Completing the square for a soft Coulomb potential in three dimensions

(a) A particle in three dimensions has H = −∇² + V with V = −4/√(1 + r²) (ħ²/2m = 1). E₀ is its lowest energy. Bound E₀ from below by factorizing H, and from above by a trial state.
(b) As in (a), with V = −6/√(1 + r²).

Bounds are rounded outwards (lower ones down, upper ones up). Gaps, and the percentages by which bounds miss, come from the rounded numbers as printed.

(a) The ground state has no node, so work among radial states. Here ∇²ψ = ψ″ + 2ψ′/r, with weight r². Put y = 1/√(1 + r²) ∈ (0, 1], so that y′ = −ry³, r² = 1/y² − 1 and V = −4y.

For real W(r), integrating ‖ψ′ + Wψ‖² by parts gives H = A†A + U, with A = d/dr + W and U = V + div W − W², where div W = W′ + 2W/r. As A†A ≥ 0, E₀ ≥ inf U, and a number lies under U if the difference can be written with no negative term.

With W = ary, U = −a² + (2a − 4)y + a²y² + ay³, and inf U is largest near a = 0.979. For W = ry,
  div W = 2y + y³ and W² = 1 − y²
  U = −1 − 2y + y² + y³
  U + 49/30 = 19/30 − 2y + y² + y³ = y(y − 1/2)² + 2(y − 9/16)² + 1/1920 ≥ 0
so E₀ ≥ −49/30 > −1.64.

Upper bound. The mean energy of any trial state is at least E₀. Take ψ = φ = y², so that ψ′/φ = −2ry². Averaging over the normalized φ², ⟨yⁿ⁺²⟩/⟨yⁿ⟩ = (n + 1)/(n + 4) and ⟨y⟩ = 4/(3π) (a ratio of beta functions), so ⟨y⟩ = 4/(3π), ⟨y²⟩ = 1/4 and ⟨y⁴⟩ = 1/8. Then
  kinetic = ⟨4y² − 4y⁴⟩ = 1 − 1/2 = 1/2
  potential = ⟨−4y⟩ = −16/(3π)
and E₀ ≤ 1/2 − 16/(3π) < −1.19.

So −1.64 ≤ E₀ ≤ −1.19, a gap of 29% of the binding energy. Numerically (uncertified) E₀ ≈ −1.544. On the same scale the lower bound misses it by 6.2%, and the upper by 23%. In the numerical state, ⟨A†A⟩ makes up 3% of E₀ + 49/30 and ⟨U + 49/30⟩ the other 97%.

(b) Put y = 1/√(1 + r²) ∈ (0, 1], so that y′ = −ry³, r² = 1/y² − 1 and V = −6y.

With W = ary, U = −a² + (2a − 6)y + a²y² + ay³, and inf U is largest near a = 1.26. For W = 5ry/4,
  div W = 5y/2 + 5y³/4 and W² = 25/16 − 25y²/16
  U = −25/16 − 7y/2 + 25y²/16 + 5y³/4
  U + 71/25 = 511/400 − 7y/2 + 25y²/16 + 5y³/4 = (y − 3/5)²(75/64 + 5y/4) + (121/64)(y − 37/55)² ≥ 0
so E₀ ≥ −71/25 = −2.84.

Upper bound. Take ψ = φ = y³, so that ψ′/φ = −3ry². Averaging over the normalized φ², ⟨yⁿ⁺²⟩/⟨yⁿ⟩ = (n + 3)/(n + 6) and ⟨y⟩ = 32/(15π) (a ratio of beta functions), so ⟨y⟩ = 32/(15π), ⟨y²⟩ = 1/2 and ⟨y⁴⟩ = 5/16. Then
  kinetic = ⟨9y² − 9y⁴⟩ = 9/2 − 45/16 = 27/16
  potential = ⟨−6y⟩ = −64/(5π)
and E₀ ≤ 27/16 − 64/(5π) < −2.38.

So −2.84 ≤ E₀ ≤ −2.38, a gap of 17% of the binding energy. Numerically (uncertified) E₀ ≈ −2.719. On the same scale the lower bound misses it by 4.5%, and the upper by 12%. In the numerical state, ⟨A†A⟩ makes up 4% of E₀ + 71/25 and ⟨U + 71/25⟩ the other 96%.